Three charges, L = 1 with even parity: a lower bound from the local energy, built term by term

Particles 1, 2 and 3 move with masses 1, 1 and 1 and charges −1, −1 and 4, and their centre of mass is at rest. The distances of 1 and 2 from 3 are a and b, and from each other u. Throughout, ∇² stands for Σ∇ᵢ²/mᵢ and ∇f·∇g for Σ∇ᵢf·∇ᵢg/mᵢ, summed over the moving particles. E is the lowest level with orbital angular momentum 1 and even parity. In units with ħ = 1, in which the Coulomb energy of unit charges at unit distance is 1,
  H = −∇²/2 + V, with V = −4/a − 4/b + 1/u.
A large variational calculation gives E ≈ −1.75237 (computed), and the continuum for this symmetry starts at −1 (the symmetry rules out s orbitals). The task is to prove a lower bound without a basis set.

The configurations are |a − b| ≤ u ≤ a + b. The cosines of the triangle's angles at 1, 2 and 3 are c₁ = (a² + u² − b²)/(2au), c₂ = (b² + u² − a²)/(2bu) and c = (a² + b² − u²)/(2ab). The Cartesian coordinates x₁, y₁, x₂, y₂ are measured from 3. The lowest state with angular momentum 0 about the z axis is unique and has no nodes beyond those that its symmetry forces, so it is χ times a function of a, b and u that is symmetric in a and b, where χ = x₁y₂ − y₁x₂. As ∇²χ = 0, ∇²(χf) = χΔf, where Δf = ∇²f + 2∇χ·∇f/χ. Then
  |∇a|² = 2, |∇b|² = 2, |∇u|² = 2, ∇a·∇b = c, ∇a·∇u = c₁, ∇b·∇u = c₂, Δa = 8/a, Δb = 8/b, Δu = 8/u.

The local energy of φ = χ exp(−S) is
  W = Hφ/φ = V + ΔS/2 − |∇S|²/2.
For any state ψ of this form, integration by parts gives ⟨ψ|H − W|ψ⟩ = ∫|∇ψ − ψ∇φ/φ|²/2 ≥ 0, so E ≥ inf W (Barta's inequality). Here S must be finite inside the region. It may have cusps, but no kink across a surface, which would add a delta function to W. W is concave in the coefficients of S, so optimizing them is a convex problem with one constraint for each configuration, and only a few constraints are active. Adding a multiple of f to S changes W at the rate Δf/2 − ∇S·∇f. It can raise the best bound by at most its coefficient times the sum of these rates, weighted by the active constraints' Lagrange multipliers. Limits are for ε → 0⁺. Where W diverges, the constraint is that its leading coefficient is not negative, and the rates are those of that coefficient. The rates use the printed coefficients. Multipliers and optimized values are only computed. The multipliers add up to 1, apart from those where W diverges, and negligible ones are left out. “Proved” means that W ≥ the bound, with its denominators cleared, was verified rigorously for all configurations by Bernstein subdivision. Proved bounds are rounded down, and the gaps and their percentages come from the bounds and E as printed.

Start with S = α(a + b) + βu, for which
  W = 4(α − 1)/a + 4(α − 1)/b + (4β + 1)/u − 2α² − β² − α²c − αβc₁ − αβc₂.
With β = 0 and α = 1, E ≥ −3 is proved, which leaves a gap of 1.2 to the computed E.
At the optimum, the active constraints are:
  (1) a = 1/ε + 2, b = 2, u = 1/ε (particle 1 far away, in line on the same side of 3): W → −3α² − β² + 2α − 2, multiplier 1
  (2) a = 2 + ε, b = ε, u = 2 (particle 2 at 3, in line on the same side of 3): εW → 4α − 4, multiplier 1
Constraint (1) lies on a = 1/ε + b, u = 1/ε, where
  W → 4(α − 1)/b − (1.5α + 0.5β)² − 3(α − β)²/4.

Each new term comes from a scan of simple ones, with constants sized from the variational wave function. Every candidate in turn is added, with all the coefficients roughly optimized, and one is picked by how much of the gap it closes, with a penalty for a long Δf. The other candidates shown are sampled afterwards, favouring those that gain, but leaving out any that beat it or nearly tie. Pairs of the candidates shown are tried too, though some may be skipped. A pair is kept only if it looks clearly better than those tried that include the term picked and have no tiny coefficient. The search also tries dropping a term that it added earlier, or changing any constant in it. These tries are reported only when they are adopted.

Round 1. About 120 candidates are tried for a term γf, including these:
  f = ln(10 + a) + ln(10 + b), Δf = 8/(a(10 + a)) − 2/(10 + a)² + 8/(b(10 + b)) − 2/(10 + b)².
  f = u²/(30 + a + b + u), Δf = 20/(30 + a + b + u) − 8u²/(a(30 + a + b + u)²) − 8u²/(b(30 + a + b + u)²) − 4u(4 + c₁ + c₂)/(30 + a + b + u)² + 4u²(3 + c + c₁ + c₂)/(30 + a + b + u)³.
  f = a²/(10 + a + b + u) + b²/(10 + a + b + u).
  f = (a − b)²/(20 + a + b)³, Δf = 16(a − b)/(a(20 + a + b)³) − 16(a − b)/(b(20 + a + b)³) + 4(2 − c)/(20 + a + b)³ − 24(a − b)²/(a(20 + a + b)⁴) − 24(a − b)²/(b(20 + a + b)⁴) + 24(2 + c)(a − b)²/(20 + a + b)⁵.
  f = ab/(a + b + u), Δf = (a³ − 3a²b + 7a²u − 3ab² − 4abu + au² + b³ + 7b²u + bu² − u³)/(abu(a + b + u)).
  f = b²/(2 + a + u) + a²/(2 + b + u).
  f = u²/(10 + a + b + u), Δf = 20/(10 + a + b + u) − 8u²/(a(10 + a + b + u)²) − 8u²/(b(10 + a + b + u)²) − 4u(4 + c₁ + c₂)/(10 + a + b + u)² + 4u²(3 + c + c₁ + c₂)/(10 + a + b + u)³.
The rates are left out, because not all their weighted sums are reliable.
With all the coefficients optimized again:
  f | best γ | bound
  ln(10 + a) + ln(10 + b) | 15 | −1.98
  u²/(30 + a + b + u) | no gain (meaning under about 1% of what is left to gain)
  a²/(10 + a + b + u) + b²/(10 + a + b + u) | −0.81 | −2.00
  (a − b)²/(20 + a + b)³ | no gain
  ab/(a + b + u) | 0.45 | −2.53
  b²/(2 + a + u) + a²/(2 + b + u) | −0.33 | −2.12
  u²/(10 + a + b + u) | no gain
Keep ln(10 + a) + ln(10 + b), so that S = α(a + b) + βu + γ(ln(10 + a) + ln(10 + b)).
With γ = 15, β = 0.3 and α = −0.38, E ≥ −1.99 is proved, which leaves a gap of 0.24.
At the optimum, the active constraints are:
  (1) a = 3.64, b = 1.25, u = 3.23 (61° apart as seen from 3): multiplier 0.97
  (2) a = 1/ε + 1.05, b = 1.05, u = 1/ε + 2.1 (particle 1 far away, in line on opposite sides of 3): multiplier 0.03
Constraint (2) lies on a = 1/ε + 0.5ℓ, b = 0.5ℓ, u = 1/ε + ℓ for some ℓ, where
  W → 8(α − 1)/ℓ + 8γ/(ℓ(10 + 0.5ℓ)) − γ/(10 + 0.5ℓ)² − (0.5α + 0.5β − 0.5γ/(10 + 0.5ℓ))² − 3(α + β + γ/(10 + 0.5ℓ))²/4.

Round 2. About 120 candidates are tried for a term δf, including these:
  f = u²/(3 + u), Δf = 20/(3 + u) − 16u/(3 + u)² + 4u²/(3 + u)³.
  f = ab/(a + b + u).
  f = a²/(3 + a) + b²/(3 + b), Δf = 20/(3 + a) − 16a/(3 + a)² + 4a²/(3 + a)³ + 20/(3 + b) − 16b/(3 + b)² + 4b²/(3 + b)³.
  f = (a − u)/(2 + a + u) + (b − u)/(2 + b + u).
  f = (a − u)²/(20 + a + u)² + (b − u)²/(20 + b + u)².
  f = b²/(5 + a + u)² + a²/(5 + b + u)².
With all the coefficients optimized again:
  f | rates at (1), (2) | weighted sum | best δ | bound
  u²/(3 + u) | 0.16, −1.2 | 0.12 | 0.62 | −1.957
  ab/(a + b + u) | 0.22, 0.59 | 0.23 | 0.63 | −1.869
  a²/(3 + a) + b²/(3 + b) | −0.0663, 2.24 | 0.0029 | no gain
  (a − u)/(2 + a + u) + (b − u)/(2 + b + u) | 0.036, 0 | 0.035 | 0.31 | −1.967
  (a − u)²/(20 + a + u)² + (b − u)²/(20 + b + u)² | 0.0025, 0 | 0.0024 | 3.5 | −1.975
  b²/(5 + a + u)² + a²/(5 + b + u)² | −0.072, 0 | −0.070 | −2.0 | −1.901
Keep ab/(a + b + u), so that S = α(a + b) + βu + γ(ln(10 + a) + ln(10 + b)) + δab/(a + b + u).
With δ = 0.6, γ = 5, β = 0.33 and α = 0.281, E ≥ −1.871 is proved, which leaves a gap of 0.12.
At the optimum, the active constraints are:
  (1) a = 3.23, b = 1.63, u = 3.13 (72° apart as seen from 3): multiplier 0.995
  (2) a = 0.1, b = 0.1, u = 0.2 (in line on opposite sides of 3): multiplier 0.005
Constraint (2) lies on a = 0.5u, b = 0.5u, where
  W = (16α + 4β + 2δ − 15)/u + 16γ/(u(10 + 0.5u)) − 2γ/(10 + 0.5u)² − (α/2 + β/2 + δ/16 + γ/(2(10 + 0.5u)))² − 3(α + β + δ/8 + γ/(10 + 0.5u))²/4.

Round 3. About 110 candidates are tried for a term ηf, including these:
  f = au/(20 + a + u)² + bu/(20 + b + u)².
  f = ab/(a + b), Δf = 2(4a⁴ + 3a³b + 3ab³ − abu² + 4b⁴)/(ab(a + b)³).
  f = au/(a + u) + bu/(b + u).
  f = ln(5 + a + b − u), Δf = 8/(a(5 + a + b − u)) + 8/(b(5 + a + b − u)) − 8/(u(5 + a + b − u)) − 2(3 + c − c₁ − c₂)/(5 + a + b − u)².
  f = (a − u)²/(2 + a + u) + (b − u)²/(2 + b + u).
  f = ln(2 + a + b − u), Δf = 8/(a(2 + a + b − u)) + 8/(b(2 + a + b − u)) − 8/(u(2 + a + b − u)) − 2(3 + c − c₁ − c₂)/(2 + a + b − u)².
  f = au/(5 + a + u)² + bu/(5 + b + u)².
With all the coefficients optimized again:
  f | rates at (1), (2) | weighted sum | best η | bound
  au/(20 + a + u)² + bu/(20 + b + u)² | −0.0028, 0.050 | −0.0025 | −12 | −1.850
  ab/(a + b) | −0.12, 12 | −0.059 | −0.30 | −1.850
  au/(a + u) + bu/(b + u) | −0.36, 34 | −0.19 | −0.22 | −1.832
  ln(5 + a + b − u) | −0.093, 12 | −0.033 | −1.2 | −1.843
  (a − u)²/(2 + a + u) + (b − u)²/(2 + b + u) | 0.60, −2.1 | 0.59 | 0.048 | −1.843
  ln(2 + a + b − u) | −0.24, 30 | −0.089 | −0.22 | −1.858
  au/(5 + a + u)² + bu/(5 + b + u)² | −0.022, 0.70 | −0.018 | −4.7 | −1.816
Keep au/(5 + a + u)² + bu/(5 + b + u)², so that S = α(a + b) + βu + γ(ln(10 + a) + ln(10 + b)) + δab/(a + b + u) + η(au/(5 + a + u)² + bu/(5 + b + u)²).
With η = −4.7, δ = 0.73, γ = 7.5, β = 0.41 and α = 0.13, E ≥ −1.819 is proved, which leaves a gap of 0.067.
At the optimum, the active constraints are:
  (1) a = 3.58, b = 1.63, u = 3.42 (71° apart as seen from 3): multiplier 0.95
  (2) a = 0.75, b = 0.75, u = 1.5 (in line on opposite sides of 3): multiplier 0.05
  (3) a = 5 + ε, b = 5, u = ε (particles 1 and 2 together): εW → 4β − δ + 2η/5 + 1, multiplier 0.027

Round 4. About 100 candidates are tried for a term ζf, including these:
  f = ln(3 + a − b + u) + ln(3 − a + b + u).
  f = (b − u)/(1 + a) + (a − u)/(1 + b), Δf = 8/(b(1 + a)) − 8/(u(1 + a)) − 8(b − u)/(a(1 + a)²) + 2(c₁ − c)/(1 + a)² + 4(b − u)/(1 + a)³ + 8/(a(1 + b)) − 8/(u(1 + b)) − 8(a − u)/(b(1 + b)²) + 2(c₂ − c)/(1 + b)² + 4(a − u)/(1 + b)³.
  f = u²/(3 + a + b + u), Δf = 20/(3 + a + b + u) − 8u²/(a(3 + a + b + u)²) − 8u²/(b(3 + a + b + u)²) − 4u(4 + c₁ + c₂)/(3 + a + b + u)² + 4u²(3 + c + c₁ + c₂)/(3 + a + b + u)³.
  f = a²/(3 + a) + b²/(3 + b).
  f = ln(5 + u²), Δf = 20/(5 + u²) − 8u²/(5 + u²)².
  f = ln(30 + a²) + ln(30 + b²), Δf = 20/(30 + a²) − 8a²/(30 + a²)² + 20/(30 + b²) − 8b²/(30 + b²)².
  f = (b − u)²/(3 + a) + (a − u)²/(3 + b).
The rates are left out, because not all their weighted sums are reliable.
With all the coefficients optimized again:
  f | best ζ | bound
  ln(3 + a − b + u) + ln(3 − a + b + u) | no gain
  (b − u)/(1 + a) + (a − u)/(1 + b) | 0.083 | −1.810
  u²/(3 + a + b + u) | 0.52 | −1.797
  a²/(3 + a) + b²/(3 + b) | no gain
  ln(5 + u²) | −0.16 | −1.803
  ln(30 + a²) + ln(30 + b²) | −0.30 | −1.815
  (b − u)²/(3 + a) + (a − u)²/(3 + b) | 0.048 | −1.806
Keep u²/(3 + a + b + u), so that S = α(a + b) + βu + γ(ln(10 + a) + ln(10 + b)) + δab/(a + b + u) + η(au/(5 + a + u)² + bu/(5 + b + u)²) + ζu²/(3 + a + b + u).
With ζ = 0.52, η = −1.6, δ = 0.71, γ = 5, β = 0.09 and α = 0.328, E ≥ −1.799 is proved, which leaves a gap of 0.047.
At the optimum, the active constraints are:
  (1) a = 3.42, b = 1.72, u = 3.31 (72° apart as seen from 3): multiplier 0.94
  (2) a = 0.8, b = 0.8, u = 1.6 (in line on opposite sides of 3): multiplier 0.04
  (3) a = 10.5, b = 0.5, u = 11 (in line on opposite sides of 3): multiplier 0.02
  (4) a = 5 + ε, b = 5, u = ε (particles 1 and 2 together): εW → 4β − δ + 2η/5 + 1, multiplier 0.03
  (5) a = 0.5ε, b = 0.5ε, u = ε (both at 3, in line on opposite sides of 3): εW → 16α + 4β + 8γ/5 + 2δ − 15, multiplier 0.0061

Round 5. About 60 candidates are tried for a term κf, including these:
  f = a²/(3 + a + b + u) + b²/(3 + a + b + u).
  f = (a − u)/(5 + a + u) + (b − u)/(5 + b + u).
  f = ln(2 + a + b), Δf = 8/(a(2 + a + b)) + 8/(b(2 + a + b)) − 2(2 + c)/(2 + a + b)².
  f = b²/(5 + a + u)² + a²/(5 + b + u)².
  f = (a − b)²/(10 + u)², Δf = 16(a − b)/(a(10 + u)²) − 16(a − b)/(b(10 + u)²) + 4(2 − c)/(10 + u)² − 16(a − b)²/(u(10 + u)³) + 8(a − b)(c₂ − c₁)/(10 + u)³ + 12(a − b)²/(10 + u)⁴.
  f = (b − u)²/(10 + a) + (a − u)²/(10 + b).
  f = u²/(30 + a + b + u).
With all the coefficients optimized again:
  f | rates at (1), (2), (3), (4), (5) | weighted sum | best κ | bound
  a²/(3 + a + b + u) + b²/(3 + a + b + u) | −0.13, 2.3, −0.36, −1.2, 0 | −0.073 | −0.29 | −1.784
  (a − u)/(5 + a + u) + (b − u)/(5 + b + u) | −0.026, 1.1, 0.70, −1.2, 1.6 | 0.0073 | 0.20 | −1.796
  ln(2 + a + b) | −0.124, 2.09, 0.460, 0, 8 | 0.025 | 0.065 | −1.796
  b²/(5 + a + u)² + a²/(5 + b + u)² | −0.013, 0.28, −0.16, −0.4, 0 | −0.016 | −0.87 | −1.793
  (a − b)²/(10 + u)² | −0.0019, 0.045, −0.22, 0, 0 | −0.0044 | −0.96 | −1.795
  (b − u)²/(10 + a) + (a − u)²/(10 + b) | 0.367, −0.794, −8.24, −5.33, 0 | −0.011 | no gain
  u²/(30 + a + b + u) | 0.024, 0.058, −1.0, 0, 0 | 0.0049 | no gain
Keep a²/(3 + a + b + u) + b²/(3 + a + b + u), so that S = α(a + b) + βu + γ(ln(10 + a) + ln(10 + b)) + δab/(a + b + u) + η(au/(5 + a + u)² + bu/(5 + b + u)²) + ζu²/(3 + a + b + u) + κ(a²/(3 + a + b + u) + b²/(3 + a + b + u)).
With κ = −0.3, ζ = 0.7, η = −1.4, δ = 0.42, γ = 1.8, β = −0.073 and α = 0.76, E ≥ −1.786 is proved, which leaves a gap of 0.034.

So far, S = 0.76(a + b) − 0.073u + 1.8(ln(10 + a) + ln(10 + b)) + 0.42ab/(a + b + u) − 1.4(au/(5 + a + u)² + bu/(5 + b + u)²) + 0.7u²/(3 + a + b + u) − 0.3(a²/(3 + a + b + u) + b²/(3 + a + b + u))
gives E ≥ −1.786. The gap is 2.7% of the first one, and 4.5% of the binding energy. Optimized, all the terms give −1.784, and leaving out one that was added earlier would give:
  without ln(10 + a) + ln(10 + b): −1.817
  without ab/(a + b + u): −1.812
  without au/(5 + a + u)² + bu/(5 + b + u)²: −1.795
  without u²/(3 + a + b + u): −1.806

The search went further. Those steps are left out, as each gained little or was not proved, but they did lead to a better bound. The best one proved is E ≥ −1.78, which leaves a gap of 0.028, and comes from
  S = 0.654(a + b) − 0.107u + 2.7(ln(10 + a) + ln(10 + b)) + 0.33ab/(a + b + u) − 1.1(au/(5 + a + u)² + bu/(5 + b + u)²) + 0.76u²/(3 + a + b + u) − 0.24(a²/(3 + a + b + u) + b²/(3 + a + b + u)) + 0.25ab/(10 + a + b + u).